Ground-state energy in 12 dimensions of jellium with the logarithmic repulsion −ln r

Identical classical particles lie in 12 dimensions at mean density 1, with the pair energy v(r) = −ln r. A uniform neutralizing background removes the k = 0 Fourier component. Bound e₀, the infimum of the energy per particle e over all periodic configurations, with any cell and any number of particles in it.

Bounds are rounded outwards (lower ones down, upper ones up). Gaps come from the printed bounds.

The potential is a mixture of Gaussians, v = ∫ exp(−τr²) dμ with dμ = dτ/(2τ), up to a constant. Each is positive and has a positive transform, so it contributes at least the larger of 0 and [(π/τ)⁶ − 1]/2, before the background is subtracted. So split v at τ = π into the narrow part s = ½E₁(πr²) and the wide part w, with ŵ(k) = ∫₀^π (π/τ)⁶ exp(−π²k²/τ) dμ. Poisson summation gives
e = b + ½ Σ n s(r) + ½ Σ m ŵ(k),
where n is the mean number of partners at distance r, m ≥ 0 is the Bragg intensity at |k| > 0 (1 for each reciprocal vector of a lattice), and transforms use exp(−2πik·x). Both sums are nonnegative, as in Onsager's argument, so e₀ ≥ b = [−ŝ(0) − w(0)]/2 ≈ (−0.0833333 − 0.8609728)/2, which rounds down to −0.472154.

Crystals, with both sums taken over all shells and their tails bounded:
crystal | first two r (n) | ½ Σ n s | first two k (m) | ½ Σ m ŵ | e, at most
Coxeter–Todd | 1.52 (756), 1.861 (4032) | 0.018154 | 1.52 (756), 1.861 (4032) | 0.045081 | −0.40891
D₁₂⁺ | 1.414 (264), 1.732 (2048) | 0.021757 | 1.414 (264), 1.732 (2048) | 0.060695 | −0.38970
D₁₂* | 1.059 (24), 1.498 (264) | 0.051024 | 1.335 (264), 1.888 (7944) | 0.135982 | −0.28514
D₁₂ | 1.335 (264), 1.888 (7944) | 0.040074 | 1.059 (24), 1.498 (264) | 0.344974 | −0.08710
ℤ¹² | 1 (24), 1.414 (264) | 0.08664 | 1 (24), 1.414 (264) | 0.73444 | 0.34893

The sums can't both be small. For any radial Schwartz function g, Σ n g(r) − Σ m ĝ(k) = ĝ(0) − g(0), so g ≤ s and ĝ ≥ −ŵ give Cohn and Kumar's bound e₀ ≥ b + [ĝ(0) − g(0)]/2. One shell, the same in r and k, satisfies this identity for every cubic in x = πr² times e⁻ˣ if x² − 12x + 28 = 0 and n = m = eˣ/((1/3)x − 1). The larger root is x = 8.828, so r = 1.6764 and n = 3513. A cubic can thus gain at most (3513/2)(7.520×10⁻⁶ + 1.603×10⁻⁵), which rounds up to 0.0414. With x = πr² and y = πk², the transform takes x, x², x³ times e⁻ˣ to 6 − y, 42 − 14y + y², 336 − 168y + 24y² − y³ times e⁻ʸ. So
g = (−0.0818 − 0.0057x + 0.00688x² − 0.000514x³) e⁻ˣ has
ĝ = (0.000256 − 0.004268y − 0.005456y² + 0.000514y³) e⁻ʸ.
Interval arithmetic proves both inequalities for this pair, which gains 0.041028: e₀ ≥ −0.432.

Optimized polynomials, verified in the same way. Gaps are relative to the unit coupling. The shells (uncertified) are the first with a weight over 0.001 in the relaxed optimum, the cheapest n, m ≥ 0 that obey Poisson's formula to that degree. No configuration need have them.
degree | r (n) | k (m) | lower bound | gap | seconds
3 | 1.676 (3513) | 1.676 (3513) | −0.4308 | 2.2% | 0.09
7 | 1.611 (1930), 2.229 (6.98×10⁴) | 1.611 (1930), 2.229 (6.98×10⁴) | −0.4216 | 1.3% | 0.2
11 | 1.595 (1646), 2.153 (3.92×10⁴) | 1.595 (1646), 2.153 (3.92×10⁴) | −0.4193 | 1.0% | 0.2
19 | 1.589 (1551), 2.123 (3.07×10⁴) | 1.589 (1551), 2.123 (3.07×10⁴) | −0.41837 | 0.95% | 0.3
31 | 1.588 (1540), 2.119 (2.97×10⁴) | 1.588 (1540), 2.119 (2.97×10⁴) | −0.41830 | 0.94% | 0.5
So −0.41830 ≤ e₀ ≤ −0.40891.

On the Coxeter–Todd crystal, the slack n (s − g)/2 or m (ŵ + ĝ)/2 of the last g is shared as 15.3% at r = 1.52, 24.1% at r = 1.861, 0.3% at r = 2.149, 24.5% at k = 1.52, 29.3% at k = 1.861, 0.4% at k = 2.149 and 6.1% farther out.